Excited levels of a Song–Lin-type potential for charmonium, bounded by tangent power laws

In the continuum in three dimensions, H = −0.625∇² + V(r), in GeV and GeV⁻¹, for two quarks of mass 1.6, with V(r) = −0.9/√r + 0.5√r. A level (n,ℓ) has n radial nodes and angular momentum ℓ. Bound (0,5), (1,4), (3,1), (0,6), (4,0), (1,5), (3,4), (2,8) and (0,20), with errors relative to each level's kinetic energy.

Bounds are rounded outwards (lower ones down, upper ones up). Errors and gaps come from the printed numbers.

Here V′ = 0.05(9/r + 5)/√r is positive, and V″ = −0.025(27 + 5r)/r^(5/2). If V is a convex function of h(r), each tangent c + a h lies below V and bounds every level from below, by min–max. Concavity gives upper bounds. Any contact radius t is valid. The tables round the best t, and give the tangent's a and c, the level in the potential a h, and the bound that results. Errors are measured from the middle of the node count's intervals, in the last table.

For h = −1/r, rV″ + 2V′ = 0.075(3/r + 5)/√r is positive, so V is convex in h. Then a = 0.05√t (9 + 5t) and c = 0.15(5t − 3)/√t. The Coulomb levels give E ≥ c − 0.4a²/N², with N = n + ℓ + 1. This is best where t³V′ = 0.05t^(3/2) (9 + 5t) equals 1.25N².
level | N | t | a | c | level of a h | lower | error
(0,5) | 6 | 7.3 | 6.147 | 1.8598 | −0.4198 | 1.440 | 8.5%
(1,4) | 6 | 7.3 | 6.147 | 1.8598 | −0.4198 | 1.440 | 25%
(3,1) | 5 | 6.2 | 4.97996 | 1.68676 | −0.39680 | 1.289 | 63%
(0,6) | 7 | 8.4 | 7.391 | 2.0184 | −0.4459 | 1.572 | 7.5%
(4,0) | 5 | 6.2 | 4.97996 | 1.68676 | −0.39680 | 1.289 | 78%
(1,5) | 7 | 8.4 | 7.391 | 2.0184 | −0.4459 | 1.572 | 22%
(3,4) | 8 | 9.4 | 8.585 | 2.1527 | −0.4606 | 1.692 | 42%
(2,8) | 11 | 12.3 | 12.3627 | 2.5020 | −0.5052 | 1.996 | 24%
(0,20) | 21 | 21 | 26.121 | 3.3387 | −0.6189 | 2.719 | 2.8%

For h = r², rV″ − V′ = −0.375(3/r + 1)/√r is negative, so V is concave in h. Then a = 0.025(9 + 5t)/t^(5/2) and c = 0.375(t − 3)/√t. The oscillator gives E ≤ c + M√(0.625a), with M = 4n + 2ℓ + 3. This is best where t³V′ = 0.05t^(3/2) (9 + 5t) equals 0.3125M².
level | M | t | a | c | level of a h | upper | error
(0,5) | 13 | 7.8 | 0.007062 | 0.6445 | 0.8637 | 1.509 | 7.7%
(1,4) | 15 | 8.9 | 0.005660 | 0.7416 | 0.8922 | 1.634 | 19%
(3,1) | 17 | 9.9 | 0.0047425 | 0.8224 | 0.9255 | 1.748 | 39%
(0,6) | 15 | 8.9 | 0.005660 | 0.7416 | 0.8922 | 1.634 | 6.4%
(4,0) | 19 | 10.8 | 0.0041089 | 0.8900 | 0.9628 | 1.853 | 43%
(1,5) | 17 | 9.9 | 0.0047425 | 0.8224 | 0.9255 | 1.748 | 17%
(3,4) | 23 | 12.7 | 0.0031533 | 1.0207 | 1.0211 | 2.042 | 28%
(2,8) | 27 | 14.6 | 0.0025169 | 1.1384 | 1.0709 | 2.210 | 17%
(0,20) | 43 | 21 | 0.0014103 | 1.4730 | 1.2766 | 2.750 | 2.2%

For h = −1/√r, rV″ + 3V′/2 = 0.25/√r is positive, so V is convex in h. Then a = 0.9 + 0.5t and c = √t. By scaling, E ≥ c + 0.625ε(1.6a)^(4/3), where ε is a node-count bound for −∇² − 1/√r.
level | ε | t | a | c | level of a h | lower | error
(0,5) | −0.14131 | 7.4 | 4.6000 | 2.7203 | −1.2644 | 1.455 | 5.0%
(1,4) | −0.13769 | 7.7 | 4.7500 | 2.7749 | −1.2859 | 1.489 | 13%
(3,1) | −0.14402 | 7.2 | 4.5000 | 2.6833 | −1.2514 | 1.431 | 31%
(0,6) | −0.12774 | 8.5 | 5.1500 | 2.9155 | −1.3287 | 1.586 | 4.3%
(4,0) | −0.13864 | 7.6 | 4.7000 | 2.7568 | −1.2766 | 1.480 | 37%
(1,5) | −0.12494 | 8.7 | 5.2500 | 2.9496 | −1.3334 | 1.616 | 12%
(3,4) | −0.11022 | 10.2 | 6.0000 | 3.1937 | −1.4055 | 1.788 | 23%
(2,8) | −0.09224 | 12.8 | 7.3000 | 3.5777 | −1.5278 | 2.049 | 13%
(0,20) | −0.061851 | 21 | 11.4000 | 4.58258 | −1.85607 | 2.7265 | 1.6%

For h = √r, rV″ + V′/2 = −0.45/r^(3/2) is negative, so V is concave in h. Then a = 0.9/t + 0.5 and c = −1.8/√t. By scaling, E ≤ c + 0.625ε(1.6a)^(4/5), where ε is a node-count bound for −∇² + √r.
level | ε | t | a | c | level of a h | upper | error
(0,5) | 3.4425 | 7.6 | 0.618421 | −0.65293 | 2.13342 | 1.4805 | 1.0%
(1,4) | 3.5728 | 8.3 | 0.60843 | −0.6248 | 2.1855 | 1.561 | 2.9%
(3,1) | 3.6474 | 8.6 | 0.604651 | −0.6138 | 2.2201 | 1.607 | 7.7%
(0,6) | 3.6516 | 8.7 | 0.603448 | −0.61026 | 2.21907 | 1.6089 | 0.81%
(4,0) | 3.7934 | 9.4 | 0.59574 | −0.5871 | 2.2817 | 1.695 | 9.4%
(1,5) | 3.7705 | 9.3 | 0.59677 | −0.5902 | 2.2710 | 1.681 | 2.2%
(3,4) | 4.1727 | 11.5 | 0.57826 | −0.5308 | 2.4507 | 1.920 | 3.7%
(2,8) | 4.5308 | 13.7 | 0.565693 | −0.48631 | 2.61466 | 2.1284 | 1.7%
(0,20) | 5.6054 | 21 | 0.5428571 | −0.392792 | 3.129904 | 2.73712 | 0.12%

A validated node count gives the true levels. They are shown with the gap between the best bounds above, the uncertified kinetic energy and mean radius, and the local power 1 + rV″/V′ there:
level | E between | envelope gap | ⟨T⟩ | ⟨r⟩ | power
(0,5) | 1.47614 and 1.47615 | 6.0% | 0.427 | 7.71 | 0.31
(1,4) | 1.5483 and 1.5484 | 16% | 0.440 | 8.51 | 0.33
(3,1) | 1.5723 and 1.5724 | 39% | 0.451 | 9.10 | 0.33
(0,6) | 1.60531 and 1.60532 | 5.1% | 0.445 | 8.74 | 0.33
(4,0) | 1.6514 and 1.6515 | 46% | 0.465 | 9.90 | 0.35
(1,5) | 1.6707 and 1.6708 | 14% | 0.457 | 9.52 | 0.34
(3,4) | 1.9016 and 1.9017 | 27% | 0.494 | 12.0 | 0.37
(2,8) | 2.11958 and 2.11959 | 15% | 0.525 | 14.1 | 0.39
(0,20) | 2.736340 and 2.736341 | 1.7% | 0.626 | 21.4 | 0.42

Of the eight steps between these levels in order of energy, the envelopes prove (0,5) < (1,4), (1,5) < (3,4), (3,4) < (2,8) and (2,8) < (0,20). Convexity in −1/r itself (Baumgartner–Grosse–Martin) puts (1,4) above (0,5), (4,0) above (3,1) and (1,5) above (0,6), in fact by 0.072, 0.079 and 0.065. Concavity in r² puts (1,4) below (0,6), in fact by 0.057.